Jaynes–Cummings–Hubbard model on the triangular tube at filling 1/2

Each site of the infinite triangular tube (three legs, joined by a triangle of rungs at every step) holds any number of photons a, and one two-level atom with lowering operator σ, so that n = a†a + σ†σ counts excitations. A site has 2 leg bonds and 2 rung bonds.
H = −Σ_leg K_ij − Σ_rung K_ij + Σ u_i, with K_ij = a_i†a_j + h.c. and u = −12(a†σ + σ†a).
Bound e, the lowest energy per site at mean density ⟨n⟩ = 1/2.

Bounds and percentage ranges are rounded outwards (lower ends down, upper ends up). Gaps and other percentages come from the printed numbers.

Anderson's bound writes H as a sum of overlapping cluster Hamiltonians h, each at least its lowest level. A chemical potential handles the density: replacing u by v = u + 12.5n shifts e by 6.25. Each h conserves N = Σ n, so small N can be diagonalized (levels at or near the minimum are rounded down, to certified floors). For the tail of large N, h is bounded by a sum of one-site floors, since ±K_ij ≤ n_i + n_j, and a tangent to the lower polariton, −12√n, gives u ≥ −27/4 − (16/3)n.
A leg bond has h = −K₁₂ + ¼(v₁ + v₂). On |σ, σ⟩, |a, σ⟩, |a, a⟩, |aσ, 0⟩, |a², 0⟩ (symmetrized) it is [25/4, −3√2, 0, 0, 0; −3√2, 25/4, −3√2, −1, 0; 0, −3√2, 25/4, 0, −2; 0, −1, 0, 25/4, −3√2; 0, 0, −2, −3√2, 25/4]. For N = 0…3 the lowest levels are 0, −0.4164, −0.404, 0.295. For whole n the floor is (19/24)n − 1.6875 ≥ 0.79n − 1.6875 on each end, so h ≥ 0.79N − 3.375, which is at least −0.215 from N = 4 on.
A rung bond has the same h as a leg bond.
So e ≥ −6.25 − 0.4164 − 0.4164 ≥ −7.083.

For the star of bonds around a site, let h be 0.52u + 6.71n at the centre, plus the mean of 0.24u + 3.18n − K over its 2 leg neighbours, plus the mean of 0.24u + 3.18n − K over its 2 rung neighbours. For N = 0…5 the lowest levels are 0, −0.258, −0.3483, −0.336, −0.221, 0.032, and none is below 0.478 from there to N = 14. For whole n the floor is (581/300)n − 3.51 ≥ 0.44n − 3.51 on the centre, 0.45n − 0.81 ≥ 0.44n − 0.81 on each of 2 tips and 0.45n − 0.81 ≥ 0.44n − 0.81 on each of 2 tips, so h ≥ 0.44N − 6.75, which is at least −0.15 from N = 15 on. The stars add up to H with u replaced by u + 13.07n, so e ≥ −6.535 − 0.3483 ≥ −6.884.

Trial states bound e from above. The best Gutzwiller product of one-site states that was found has probabilities P(0), P(1), … ≈ 0.532, 0.437, 0.030, 0.001, <0.001, … with |⟨a⟩| = 0.51 and |⟨σ⟩| = 0.38. From its unrounded amplitudes, on-site energy −5.727 and hopping −1.049 give e ≤ −6.776. Products of clusters of 2 sites, holding 1/2 of the leg bonds, give −6.781. Matrix-product states of bond dimension 2, 4, 8 and 12 give −6.807, −6.813, −6.817 and −6.817.

In the table, a cluster's bonds first have equal weights within a class, each with its share of its ends. Then each u, n and bond gets its own weight. The chemical potential is optimized for every entry. Sectors up to the listed N (lower for a row's smaller clusters) are certified one by one, on symmetric states, which hold the lowest level by Perron–Frobenius. A star's rim is the bonds among its tips. Gaps from the reweighted bounds to −6.817 are relative to T = 1.05, the size of the hopping energy in the matrix-product state.
clusters | sites | N ≤ | states in the largest sector | e ≥ (equal) | e ≥ (reweighted) | gap | seconds
bonds | 2, 2 | 18 | 37 | −7.083 | −7.083 | 25% | 0.2
pairs of adjacent bonds of one class | 3, 3 | 7 | 106 | −6.931 | −6.930 | 11% | 0.6
triangles + leg bonds | 3, 2 | 7 | 40 | −7.003 | −6.996 | 17% | 0.1
4-rings | 4 | 8 | 364 | −6.924 | −6.924 | 10% | 0.3
stars | 5 | 16 | 25105 | −6.876 | −6.876 | 5.6% | 11
stars with their rims | 5 | 16 | 25105 | −6.879 | −6.875 | 5.5% | 15
sections 2 sites long | 6 | 12 | 12183 | −6.878 | −6.878 | 5.8% | 3

Once averaged over the lattice's symmetries, a state has the same ⟨n⟩, ⟨u⟩ and ⟨K⟩ throughout each class, and reweighting exploits that. The optimum of the equally weighted stars with their rims has these uncertified averages:
part | averages | its best share of the class's u or K
α: 1 site of degree 4 | ⟨n⟩ = 0.50, ⟨u⟩ = −5.84 | 0.49
β: 2 sites of degree 1 | ⟨n⟩ = 0.49, ⟨u⟩ = −5.71 | 0.24
γ: 2 sites of degree 2 | ⟨n⟩ = 0.50, ⟨u⟩ = −5.79 | 0.27
2 leg bonds α–β | ⟨K⟩ = 0.55 | 1.00
2 rung bonds α–γ | ⟨K⟩ = 0.53 | 0.93
1 rung bond γ–γ | ⟨K⟩ = 0.56 | 0.07
After reweighting, ⟨u⟩ = −5.79 on sites, ⟨K⟩ = 0.55 on leg bonds and ⟨K⟩ = 0.54 on rung bonds. Leaving the weights of n, of u or of the bonds unoptimized gives −6.878, −6.877 or −6.879. With all weights free, also making equivalent sites agree on every P(n) up to n = 4 adds nothing visible. At the reweighted optimum (−6.875) the 5-site cluster has N = 2 and 3 with weights 0.50 and 0.50, and P(n) ≈ 0.522, 0.456, 0.022, <0.001, … on a site of degree 4, against 0.526, 0.448, 0.025, 0.001, <0.001, … in the matrix-product state. Thus −6.875 ≤ e ≤ −6.817, and the Gutzwiller bound is too high by 3.9% to 9.5% of T.

With the hopping scaled by s, using reweighted 4-rings:
s | e ≥ | Gutzwiller e ≤
1/4 | −6.192 | −6.140
1/2 | −6.413 | −6.316
3/4 | −6.658 | −6.529
5/4 | −7.208 | −7.051
3/2 | −7.508 | −7.349
2 | −8.149 | −7.995
As e is concave in s, the true hopping energy at s = 1 is at least (−8.149 + 6.817)/1 = −1.332 and at most (−6.817 + 6.192)/0.75 < −0.833.